Density-matrix bounds for HBOH⁺ as O–B–H1 bends, (8e, 8o)

The model geometry is linear, with these bond lengths in Å: B–O 1.22; B–H1 1.19; O–H2 0.97. From there the angle O–B–H1 is set to θ = 90°, 105°, 120°, 135°, 150°, 165° and 180°, the two arms turning rigidly. At each point H is the Coulomb Hamiltonian of 8 electrons in the 8 natural orbitals of a ¹A′ CASSCF/cc-pVDZ solution, with 3 inner orbitals (3 a′) kept full. This finite model is defined by its integrals in double precision, and its lower bounds say nothing about the continuum.

Orbitals at 165° (Cs labels; main atomic weights):
1 (a′): σ(B–O); O 2p 45%, B 2s 22%, O 2s 19%
2 (a′): σ(B–H1); B 2p 37%, H1 1s 35%
3 (a″): π(B–O); O 2p 84%, B 2p 15%
4 (a′): in-plane π(B–O); O 2p 83%, B 2p 14%
5 (a′): in-plane π*(B–O); B 2p 54%, O 2p 11%, non-valence 23%
6 (a″): π*(B–O); B 2p 59%, O 2p 11%, non-valence 30%
7 (a′): σ*(B–O, B–H1); B 2s 46%, H1 1s 27%, non-valence 11%
8 (a′): σ*(B–O, B–H1); B 2p 48%, H1 1s 24%

E(θ) is H's lowest singlet eigenvalue, in millihartree (mEh) from −100.447 hartree. The correlation energy will mean its depth below the restricted Hartree–Fock solution of H that is reached from Φ, the closed-shell determinant of these orbitals with most weight in that state. How do the lower bounds hold up along this path, and do MP2 or coupled cluster fall below them?

Energy bounds are rounded outwards (lower ones down, upper ones up), and MP2, CCSD and CCSD(T) energies towards E. The bounds' gaps, and the percentages that follow, come from the printed numbers.

⟨H⟩ is linear in the one- and two-electron density matrices (the moments), so its minimum under conditions that every state obeys is a lower bound, here certified in interval arithmetic. The minimizing moments are called the optimum. With annihilators a, occupations n = a†a and their total N, ⟨B†B⟩ ≥ 0 for any linear combination B of monomials aa (D), a†a† (Q) or a†a (G). For aaa (T1) or a†aa (T2), the three-electron terms cancel in ⟨B†B + BB†⟩ ≥ 0. The moments are spin-invariant, and obey the sum rules ⟨X(N − 8)⟩ = ⟨XS_z⟩ = 0 for X = 1 or a†a.

Full CI gives the trial state Ψ (¹A′), which is numerically exact, so the gaps below are the lower bounds' own slack.
θ | natural occupations | weight of Φ | correlation energy | E ≤
90° | 1.99 1.97 1.97 1.93 0.09 0.03 0.02 0.01 | 0.93 | 130 | −5.756
105° | 1.99 1.97 1.97 1.95 0.06 0.03 0.02 0.02 | 0.94 | 124 | −42.355
120° | 1.99 1.97 1.97 1.96 0.05 0.03 0.02 0.02 | 0.94 | 119 | −70.019
135° | 1.99 1.97 1.97 1.97 0.04 0.03 0.02 0.02 | 0.95 | 115 | −90.244
150° | 1.98 1.98 1.97 1.97 0.03 0.03 0.02 0.01 | 0.95 | 113 | −104.047
165° | 1.98 1.98 1.97 1.97 0.03 0.03 0.02 0.01 | 0.95 | 111 | −112.093
180° | 1.98 1.98 1.97 1.97 0.03 0.03 0.02 0.01 | 0.96 | 111 | −114.743

Lower bounds, with each gap as a share of the correlation energy:
θ | DQ | DQG | DQG+T1 | DQG+T1+T2
90° | −563 (429%) | −15.17 (7.2%) | −9.44 (2.8%) | −6.175 (0.32%)
105° | −579 (433%) | −50.87 (6.9%) | −45.62 (2.6%) | −42.743 (0.31%)
120° | −587 (434%) | −77.75 (6.5%) | −72.97 (2.5%) | −70.379 (0.30%)
135° | −591 (435%) | −97.32 (6.2%) | −93.00 (2.4%) | −90.584 (0.30%)
150° | −594 (434%) | −110.61 (5.8%) | −106.69 (2.3%) | −104.374 (0.29%)
165° | −597 (437%) | −118.25 (5.5%) | −114.69 (2.3%) | −112.410 (0.29%)
180° | −598 (435%) | −120.73 (5.4%) | −117.33 (2.3%) | −115.058 (0.28%)
mean seconds | 0.4 | 0.8 | 1.8 | 12

Next is the DQG optimum, uncertified. An eigenvalue is the least value of a condition's mean square over B with coefficients of norm 1 (– if above −10⁻⁵).
θ | DQG gap | largest difference from Ψ's occupations | T1 eigenvalue | T2 eigenvalue | gap closed by T1
90° | 9.414 | 0.014 | −0.0058 | −0.0087 | 61%
105° | 8.515 | 0.011 | −0.0056 | −0.0080 | 62%
120° | 7.731 | 0.0087 | −0.0051 | −0.0073 | 62%
135° | 7.076 | 0.0069 | −0.0046 | −0.0060 | 61%
150° | 6.563 | 0.0054 | −0.0041 | −0.0052 | 60%
165° | 6.157 | 0.0039 | −0.0040 | −0.0050 | 58%
180° | 5.987 | 0.0029 | −0.0039 | −0.0051 | 57%

At 90°, where the DQG gap is largest in mEh, Ψ has the leading weights |22220000⟩ 0.926, |22202000⟩ 0.027, |20220200⟩ 0.0057 (digits are occupations of that point's natural orbitals, in order). The DQG optimum violates T1, for example on orbitals 3 [in-plane π(B–O)], 5 [mixed] and 7 [σ*(B–O, B–H1)]. For B = a₇↑a₅↑a₃↑ (braces are anticommutators), {B†, B} = n₃↑n₅↑n₇↑ + (1−n₃↑)(1−n₅↑)(1−n₇↑) = 1 − n₃↑ − n₅↑ − n₇↑ + n₃↑n₅↑ + n₃↑n₇↑ + n₅↑n₇↑ has the mean 0.0007 in Ψ, but −0.0015 in that optimum. Alone, this inequality gives E ≥ −15.09, closing 0.8% of the gap.

That optimum also violates T2, for example on orbitals 2 [π(B–O)], 4 [σ(B–H1)], 5 [mixed] and 6 [π*(B–O)]. Take B₁ = a†₅↓a₆↑a₄↑ and B₂ = a†₆↓a₆↑a₂↑.
rounded mean of | Ψ | DQG
{B₁†, B₁} = n₄↑(1−n₅↓)n₆↑ + (1−n₄↑)n₅↓(1−n₆↑) = n₅↓ − n₄↑n₅↓ + n₄↑n₆↑ − n₅↓n₆↑ | 0.0411 | 0.0412
{B₂†, B₂} = n₂↑n₆↑(1−n₆↓) + (1−n₂↑)(1−n₆↑)n₆↓ | 0.0013 | 0.0006
{B₁†, B₂} = −[n₆↑ + (1−n₆↑)]a†₄↑a†₆↓a₅↓a₂↑ = −a†₄↑a†₆↓a₅↓a₂↑ | 0.0043 | 0.0075
In the last column the cross term's size exceeds the Cauchy–Schwarz limit √(0.0412×0.0006) = 0.0050. For B = B₁ − 4B₂, ⟨B†B + BB†⟩ = 0.0412 + 16×0.0006 − 8×0.0075 = −0.0092, against 0.0275 in Ψ. Alone, this 2×2 block gives E ≥ −15.14, closing 0.3% of the gap.

At 165°, Ψ has the leading weights |22220000⟩ 0.955, |22111100⟩ 0.0084, |22020200⟩ 0.0059. The DQG optimum violates T1, for example on orbitals 2 [σ(B–H1)], 5 [in-plane π*(B–O)] and 7, 8 [σ*(B–O, B–H1)]. Take B₁ = a₈↑a₅↑a₂↑ and B₂ = a₈↑a₇↑a₂↑.
rounded mean of | Ψ | DQG
{B₁†, B₁} = n₂↑n₅↑n₈↑ + (1−n₂↑)(1−n₅↑)(1−n₈↑) = 1 − n₂↑ − n₅↑ − n₈↑ + n₂↑n₅↑ + n₂↑n₈↑ + n₅↑n₈↑ | 0.0051 | 0.0031
{B₂†, B₂} = n₂↑n₇↑n₈↑ + (1−n₂↑)(1−n₇↑)(1−n₈↑) | 0.0018 | 0.0007
{B₁†, B₂} = [n₂↑n₈↑ − (1−n₂↑)(1−n₈↑)]a†₅↑a₇↑ = −(1 − n₂↑ − n₈↑)a†₅↑a₇↑ | 0.0029 | 0.0025
In the last column the cross term's size exceeds the Cauchy–Schwarz limit √(0.0031×0.0007) = 0.0015. For B = B₁ − B₂, ⟨B†B + BB†⟩ = 0.0031 + 0.0007 − 2×0.0025 = −0.0012, against 0.0011 in Ψ. Alone, this 2×2 block gives E ≥ −118.16, closing 1.5% of the gap.

That optimum also violates T2, for example on orbitals 3 [π(B–O)], 6 [π*(B–O)] and 7 [σ*(B–O, B–H1)]. Take B₁ = a†₆↓a₇↑a₃↑ and B₂ = a†₇↓a₆↑a₃↑.
rounded mean of | Ψ | DQG
{B₁†, B₁} = n₃↑(1−n₆↓)n₇↑ + (1−n₃↑)n₆↓(1−n₇↑) = n₆↓ − n₃↑n₆↓ + n₃↑n₇↑ − n₆↓n₇↑ | 0.0151 | 0.0122
{B₂†, B₂} = n₃↑n₆↑(1−n₇↓) + (1−n₃↑)(1−n₆↑)n₇↓ | 0.0007 | −0.0001
{B₁†, B₂} = −[n₃↑ + (1−n₃↑)]a†₇↑a†₇↓a₆↓a₆↑ = −a†₇↑a†₇↓a₆↓a₆↑ | −0.0014 | −0.0022
The last column's −0.0001 for B₂ is already impossible, and the cross term makes it worse. For B = B₁ + 4B₂, ⟨B†B + BB†⟩ = 0.0122 − 16×0.0001 − 8×0.0022 = −0.0070, against 0.0151 in Ψ. Alone, this 2×2 block gains next to nothing.

At 180°, Ψ has the leading weights |22220000⟩ 0.955, |22111100⟩ 0.0094, |22022000⟩ 0.0059. The DQG optimum violates T1, for example on orbitals 2 [σ(B–H1)] and 7, 8 [σ*(B–O, B–H1)]. For B = a₈↑a₇↑a₂↑, {B†, B} = n₂↑n₇↑n₈↑ + (1−n₂↑)(1−n₇↑)(1−n₈↑) = 1 − n₂↑ − n₇↑ − n₈↑ + n₂↑n₇↑ + n₂↑n₈↑ + n₇↑n₈↑ has the mean 0.0001 in Ψ, but −0.0009 in that optimum. Alone, this inequality, the better of two tried, gives E ≥ −120.62, closing 1.8% of the gap.

MP2, CCSD (iterated from the CISD amplitudes) and CCSD(T) are floating-point values for the same H, on the restricted Hartree–Fock solution that Φ relaxes to.
θ | HOMO–LUMO gap (hartree) | MP2 | CCSD | CCSD(T)
90° | 0.65 | 9.7 | −3.7 | −5.18
105° | 0.74 | −28.5 | −40.68 | −41.86
120° | 0.82 | −57.6 | −68.62 | −69.56
135° | 0.91 | −78.8 | −89.02 | −89.81
150° | 0.99 | −93.4 | −102.93 | −103.63
165° | 1.09 | −101.9 | −111.04 | −111.68
180° | 1.16 | −104.8 | −113.71 | −114.34
All the values shown lie above the upper bounds, and so above E.

One point's lower bound and another's upper bound enclose E(90°) − E(180°), which the trial energies put at 108.987.
conditions | at least | at most | width over that
DQG | −15.17 − (−114.743) = 99.573 | −5.756 − (−120.73) = 114.974 | 14%
DQG+T1 | −9.44 − (−114.743) = 105.303 | −5.756 − (−117.33) = 111.574 | 5.8%
DQG+T1+T2 | −6.175 − (−114.743) = 108.568 | −5.756 − (−115.058) = 109.302 | 0.67%
DQG+T1 proves that 180° is the lowest of these points in this orbital space, whereas DQG cannot rule out 165°.